A moment hierarchy for spins 1/2 on a ring of 17

All 17 sites have spin s = 1/2. H = Σ J Sᵢ·Sⱼ over 17 bonds:
J = 1 on the path 1–2–…–17, 1–17
It has 131,072 states and 34 site symmetries. Enclose its ground-state energy E₀.

Bounds are rounded outwards (lower ones down, upper ones up), and μ is rounded up. Gaps and percentages come from the printed bounds.

Luttinger–Tisza. The matrix J has det(x − J) = (x − 2)(x⁸ + x⁷ − 7x⁶ − 6x⁵ + 15x⁴ + 10x³ − 10x² − 4x + 1)². Its lowest eigenvalue is about −1.9659 (2-fold), so J + μ ⪰ 0 for μ = 1.966. Then H + ½Σ μSᵢ² is a sum of squares, and E₀ ≥ −½Σ μ s(s+1) = −½(17×1.966×0.75) ≥ −12.5333. With s² instead, unentangled states have ⟨H⟩ ≥ −4.1778.

Or split H into solvable pieces and their symmetry images, and add up the minima. S(A) sums the spins on the sites A:
  0.5 S₁·S(2,17) ≥ −0.5×(1/2)×(1 + 1) = −0.5 [17 images]
Pairs in several pieces get their full J: 2×0.5 = 1 on 1–2 (and pairs equivalent by symmetry). So E₀ ≥ −17×0.5 = −8.5. Luttinger–Tisza's optimum would make 0.5 S₁·S(2,17) ≈ −0.74, below its minimum.

Singlets on 1–17, 3–4, 5–6, 7–8, 9–10, 11–12, 13–14, 15–16 give E₀ ≤ −8×0.75 = −6.

Matrix-product states of spin 1/2 keeping 10, 30 and 92 multiplets (1 s) certify E₀ ≤ −7.4322, −7.4335 and −7.4335. From below, minimize ⟨H⟩ over moments that obey ⟨O†O⟩ ≥ 0 for O in a growing span of operators, and two commutator conditions that any ground state meets. Quadratics are Sᵢ·Sⱼ, Sᵢ×Sⱼ and the symmetric traceless tensors SᵢᵃSⱼᵇ. Gaps are relative to the best trial energy, −7.4335:
  the identity and the 17 spins, which is Luttinger–Tisza with the best μ (8 moments, <0.1 s): E₀ ≥ −12.5330, gap 69%
  + quadratics on the 17 bonds (29 moments, <0.1 s): E₀ ≥ −7.6544, gap 3.0%
  + quadratics on 34 pairs within distance 2 (68 moments, 0.1 s): no gain at this precision
  + quadratics on all 136 pairs (260 moments, 0.6 s): E₀ ≥ −7.5740, gap 1.9%
  + ⟨[H, Sᵢ·Sⱼ×Sₖ]⟩ = 0 (260 moments, 0.4 s): E₀ ≥ −7.5692, gap 1.8%
  + ⟨[O†, [H, O]]⟩ ≥ 0 (260 moments, 1 s): E₀ ≥ −7.5640, gap 1.8%
  + Sᵢ(Sⱼ·Sₖ) and Sᵢ·Sⱼ×Sₖ on connected sites (326 moments, 1 s): E₀ ≥ −7.5426, gap 1.5%
So −0.44369 ≤ E₀/17 ≤ −0.43726. Entanglement gains at least −4.1778 + 7.4335 = 3.2557, and the enclosure's width, 0.1091, is 3.4% of that.

The quadratics gain 4.959 in reaching −7.5740. That bound falls to −7.5856 (under 1% of the gain lost) without Sᵢ·Sⱼ, falls to −7.5931 (under 1% of the gain lost) without Sᵢ×Sⱼ and falls to −7.5853 (under 1% of the gain lost) without the tensors.

Uncertified mean ⟨Sᵢ·Sⱼ⟩ in the last relaxation (trial state in brackets):
  distance 1: −0.444 (−0.437) on 17 pairs like 1–2
  distance 2: 0.180 (0.175) on 17 pairs like 1–3
  distance 3: −0.148 (−0.135) on 17 pairs like 1–4
  distance 4: 0.095 (0.086) on 17 pairs like 1–5
  distance 5: −0.079 (−0.065) on 17 pairs like 1–6
  distance 6: 0.049 (0.041) on 17 pairs like 1–7
  distance 7: −0.033 (−0.025) on 17 pairs like 1–8
  distance 8: 0.008 (0.007) on 17 pairs like 1–9
The pieces' gap of 14% arises as the trial state's unrounded correlations give 0.5 S₁·S(2,17) ≈ −0.44 against −0.5.

With ⟨H⟩ at most the trial energy, quadratics and commutators certify that in any ground state ⟨Sᵢ·Sⱼ⟩, averaged over the 17 pairs like 1–3, is in [0.159, 0.189], out of [−0.75, 0.25]. Likewise S(S+1) ≤ 1.7, so the total spin is 1/2.